Density-matrix bounds for SnF₂ as its Sn–F bonds stretch, (8e, 7o)

The model geometry is C2v, with these bond lengths in Å: each Sn–F 1.95. Angle: F1–Sn–F2 96°. From there Sn–F1 and Sn–F2 are set to r = 1.7, 1.95, 2.3, 2.8, 3.3 and 3.9 Å, the pieces moving rigidly. At each point H is the Coulomb Hamiltonian of 8 electrons in the 7 natural orbitals of a ¹A₁ CASSCF/def2-SVP (core potential on Sn) solution, with 16 inner orbitals (8 a₁, 1 a₂, 2 b₁, 5 b₂) kept full. This finite model is defined by its integrals in double precision, and its lower bounds say nothing about the continuum.

Orbitals at 1.95 Å (C2v labels; main atomic weights; outer means beyond the valence shells):
1 (b₁): π(Sn–F); F 2p 92%
2 (a₂): nonbonding π; F 2p 100%
3 (a₁): σ(Sn–F); F 2p 77%, Sn 5p 16%
4 (b₂): σ(Sn–F); F 2p 85%, Sn 5p 8%
5 (a₁): partly outer
6 (b₂), 7 (b₁): partly outer F p

E(r) is H's lowest singlet eigenvalue, in millihartree (mEh) from −412.129 hartree. The correlation energy will mean its depth below the restricted Hartree–Fock solution of H that is reached from Φ, the closed-shell determinant of these orbitals with most weight in that state. How do the lower bounds hold up along this path, and do MP2 or coupled cluster fall below them?

Energy bounds are rounded outwards (lower ones down, upper ones up), and MP2, CCSD and CCSD(T) energies towards E. The bounds' gaps, and the percentages that follow, come from the printed numbers.

⟨H⟩ is linear in the one- and two-electron density matrices (the moments), so its minimum under conditions that every state obeys is a lower bound, here certified in interval arithmetic. The minimizing moments are called the optimum. With annihilators a, occupations n = a†a and their total N, ⟨B†B⟩ ≥ 0 for any linear combination B of monomials aa (D), a†a† (Q) or a†a (G). For aaa (T1) or a†aa (T2), the three-electron terms cancel in ⟨B†B + BB†⟩ ≥ 0. The moments are spin-invariant, and obey the sum rules ⟨X(N − 8)⟩ = ⟨XS_z⟩ = 0 for X = 1 or a†a.

Full CI gives the trial state Ψ (¹A₁), which is numerically exact, so the gaps below are the lower bounds' own slack.
r | natural occupations | weight of Φ | correlation energy | E ≤
1.7 Å | 1.99 1.99 1.99 1.98 0.02 0.01 0.01 | 0.98 | 63.2 | 11.399
1.95 Å | 1.99 1.99 1.98 1.98 0.02 0.02 0.02 | 0.97 | 71.6 | −72.599
2.3 Å | 1.99 1.99 1.97 1.96 0.04 0.03 0.02 | 0.96 | 83.9 | −7.253
2.8 Å | 1.99 1.98 1.89 1.89 0.12 0.10 0.03 | 0.88 | 116 | 128.907
3.3 Å | 1.96 1.95 1.61 1.59 0.41 0.39 0.09 | 0.60 | 200 | 204.916
3.9 Å | 1.96 1.96 1.25 1.24 0.77 0.75 0.07 | 0.32 | 305 | 229.664

Lower bounds, with each gap as a share of the correlation energy:
r | DQ | DQG | DQG+T1 | DQG+T1+T2
1.7 Å | −126.4 (218%) | 9.15 (3.6%) | 10.676 (1.1%) | 11.345 (0.085%)
1.95 Å | −223.0 (210%) | −75.38 (3.9%) | −73.692 (1.5%) | −72.663 (0.089%)
2.3 Å | −176.6 (202%) | −11.20 (4.7%) | −8.904 (2.0%) | −7.339 (0.10%)
2.8 Å | −237 (315%) | 123.15 (5.0%) | 126.51 (2.1%) | 128.768 (0.12%)
3.3 Å | −210 (207%) | 200.56 (2.2%) | 203.283 (0.82%) | 204.668 (0.12%)
3.9 Å | −233 (152%) | 227.24 (0.79%) | 228.800 (0.28%) | 229.462 (0.066%)
mean seconds | 0.03 | 0.05 | 0.1 | 0.5

Next is the DQG optimum, uncertified. An eigenvalue is the least value of a condition's mean square over B with coefficients of norm 1 (– if above −10⁻⁵).
r | DQG gap | largest difference from Ψ's occupations | T1 eigenvalue | T2 eigenvalue | gap closed by T1
1.7 Å | 2.249 | 0.0022 | −0.0011 | −0.0019 | 68%
1.95 Å | 2.781 | 0.0048 | −0.0015 | −0.0029 | 61%
2.3 Å | 3.947 | 0.0093 | −0.0027 | −0.0055 | 58%
2.8 Å | 5.757 | 0.016 | −0.0069 | −0.011 | 58%
3.3 Å | 4.356 | 0.018 | −0.032 | −0.051 | 63%
3.9 Å | 2.424 | 0.039 | −0.071 | −0.12 | 64%

At 1.95 Å, Ψ has the leading weights |2222000⟩ 0.971, |2211110⟩ 0.0070, |2121101⟩ 0.0038 (digits are occupations of that point's natural orbitals, in order). The DQG optimum violates T2, for example on orbitals 3, 4 [σ(Sn–F)], 5 [partly outer] and 6, 7 [partly outer F p]. Take B₁ = a†₇↑a₅↑a₃↑ and B₂ = a†₇↑a₆↑a₄↑ (braces are anticommutators).
rounded mean of | Ψ | DQG
{B₁†, B₁} = n₃↑n₅↑(1−n₇↑) + (1−n₃↑)(1−n₅↑)n₇↑ = n₇↑ + n₃↑n₅↑ − n₃↑n₇↑ − n₅↑n₇↑ | 0.0061 | 0.0082
{B₂†, B₂} = n₄↑n₆↑(1−n₇↑) + (1−n₄↑)(1−n₆↑)n₇↑ | 0.0049 | 0.0020
{B₁†, B₂} = [(1−n₇↑) + n₇↑]a†₃↑a†₅↑a₆↑a₄↑ = a†₃↑a†₅↑a₆↑a₄↑ | 0.0051 | 0.0050
In the last column the cross term's size exceeds the Cauchy–Schwarz limit √(0.0082×0.0020) = 0.0040. For B = B₁ − 2B₂, ⟨B†B + BB†⟩ = 0.0082 + 4×0.0020 − 4×0.0050 = −0.0038, against 0.0053 in Ψ. Alone, this 2×2 block gives E ≥ −75.26, closing 4.3% of the gap.

That optimum also violates T1, for example on orbitals 1 [π(Sn–F)], 2 [nonbonding π], 4 [σ(Sn–F)], 5 [partly outer] and 7 [partly outer F p]. Take B₁ = a₄↑a₂↑a₁↑ and B₂ = a₇↑a₅↑a₁↑.
rounded mean of | Ψ | DQG
{B₁†, B₁} = n₁↑n₂↑n₄↑ + (1−n₁↑)(1−n₂↑)(1−n₄↑) = 1 − n₁↑ − n₂↑ − n₄↑ + n₁↑n₂↑ + n₁↑n₄↑ + n₂↑n₄↑ | 0.9817 | 0.9812
{B₂†, B₂} = n₁↑n₅↑n₇↑ + (1−n₁↑)(1−n₅↑)(1−n₇↑) | 0.0009 | −0.0001
{B₁†, B₂} = [n₁↑ + (1−n₁↑)]a†₂↑a†₄↑a₇↑a₅↑ = a†₂↑a†₄↑a₇↑a₅↑ | −0.0272 | −0.0256
The last column's −0.0001 for B₂ is already impossible, and the cross term makes it worse. For B = B₁ + 24B₂, ⟨B†B + BB†⟩ = 0.9812 − 576×0.0001 − 48×0.0256 = −0.3052, against 0.1945 in Ψ. Alone, this 2×2 block gives E ≥ −75.35, closing 1.1% of the gap.

At 2.8 Å, where the DQG gap is largest in mEh, Ψ has the leading weights |2222000⟩ 0.880, |2211110⟩ 0.044, |2220200⟩ 0.016. The DQG optimum violates T2, for example on orbitals 2 [nonbonding π], 4 [σ(Sn–F)], 5, 6 [σ*(Sn–F)] and 7 [Sn 5pπ]. Take B₁ = a†₂↑a₅↑a₄↑ and B₂ = a†₇↑a₆↑a₅↑.
rounded mean of | Ψ | DQG
{B₁†, B₁} = (1−n₂↑)n₄↑n₅↑ + n₂↑(1−n₄↑)(1−n₅↑) = n₂↑ − n₂↑n₄↑ − n₂↑n₅↑ + n₄↑n₅↑ | 0.023 | 0.021
{B₂†, B₂} = n₅↑n₆↑(1−n₇↑) + (1−n₅↑)(1−n₆↑)n₇↑ | 0.010 | 0.000
{B₁†, B₂} = −[n₅↑ + (1−n₅↑)]a†₄↑a†₇↑a₆↑a₂↑ = −a†₄↑a†₇↑a₆↑a₂↑ | 0.009 | 0.011
In the last column B₂ has a mean square of about zero, which by Cauchy–Schwarz leaves no room for such a cross term. For B = B₁ − 2B₂, ⟨B†B + BB†⟩ = 0.021 + 4×0.000 − 4×0.011 = −0.023, against 0.027 in Ψ. Alone, this 2×2 block gives E ≥ 123.21, closing 1.0% of the gap.

That optimum also violates T1, for example on orbitals 4 [σ(Sn–F)] and 5, 6 [σ*(Sn–F)]. For B = a₆↑a₅↑a₄↑, {B†, B} = n₄↑n₅↑n₆↑ + (1−n₄↑)(1−n₅↑)(1−n₆↑) = 1 − n₄↑ − n₅↑ − n₆↑ + n₄↑n₅↑ + n₄↑n₆↑ + n₅↑n₆↑ has the rounded mean 0.000 in Ψ, but −0.002 in that optimum. Alone, this inequality gives E ≥ 123.19, closing 0.7% of the gap.

At 3.9 Å, Ψ has the leading weights |2222000⟩ 0.320, |2211110⟩ 0.213, |2220200⟩ 0.135. The DQG optimum violates T1, for example on orbitals 3, 4 [σ(Sn–F)] and 5, 6 [σ*(Sn–F)]. Take B₁ = a₆↑a₅↑a₃↓ and B₂ = a₅↓a₅↑a₄↑.
rounded mean of | Ψ | DQG
{B₁†, B₁} = n₃↓n₅↑n₆↑ + (1−n₃↓)(1−n₅↑)(1−n₆↑) = 1 − n₃↓ − n₅↑ − n₆↑ + n₃↓n₅↑ + n₃↓n₆↑ + n₅↑n₆↑ | 0.044 | 0.013
{B₂†, B₂} = n₄↑n₅↑n₅↓ + (1−n₄↑)(1−n₅↑)(1−n₅↓) | 0.015 | −0.002
{B₁†, B₂} = [n₅↑ + (1−n₅↑)]a†₃↓a†₆↑a₅↓a₄↑ = a†₃↓a†₆↑a₅↓a₄↑ | 0.017 | 0.039
The last column's −0.002 for B₂ is already impossible, and the cross term makes it worse. For B = B₁ − B₂, ⟨B†B + BB†⟩ = 0.013 − 0.002 − 2×0.039 = −0.067, against 0.025 in Ψ. Alone, this 2×2 block, the better of two tried, gives E ≥ 227.48, closing 9.9% of the gap.

MP2, CCSD (iterated from the CISD amplitudes) and CCSD(T) are floating-point values for the same H, on the restricted Hartree–Fock solution that Φ relaxes to. A value below a lower bound is marked with the first rung that shows it. A – means that the method was not run, the reference being too poor, or did not converge. Unmarked values lie above E.
r | HOMO–LUMO gap (hartree) | MP2 | CCSD | CCSD(T)
1.7 Å | 1.40 | 20.4 | 12.17 | 11.480
1.95 Å | 1.29 | −61.7 | −71.50 | −72.481
2.3 Å | 1.01 | 6.5 | −5.28 | −7.03
2.8 Å | 0.56 | 154.5 | 135.9 | 129.70
3.3 Å | 0.30 | 276.3 | 213.2 | 204.64 < DQG+T1+T2
3.9 Å | 0.20 | 324.0 | – | –
CCSD(T) is below this H's exact energy at 3.3 Å, by at least 204.668 − 204.64 = 0.028 mEh (0.014% of the correlation energy).

One point's lower bound and another's upper bound enclose E(3.9 Å) − E(1.95 Å), which the trial energies put at 302.263.
conditions | at least | at most | width over that
DQG | 227.24 − (−72.599) = 299.839 | 229.664 − (−75.38) = 305.044 | 1.7%
DQG+T1 | 228.800 − (−72.599) = 301.399 | 229.664 − (−73.692) = 303.356 | 0.65%
DQG+T1+T2 | 229.462 − (−72.599) = 302.061 | 229.664 − (−72.663) = 302.327 | 0.088%
DQG proves that 1.95 Å is the lowest of these points in this orbital space, whereas DQ cannot rule out 1.7 Å, 2.3 Å, 2.8 Å, 3.3 Å or 3.9 Å.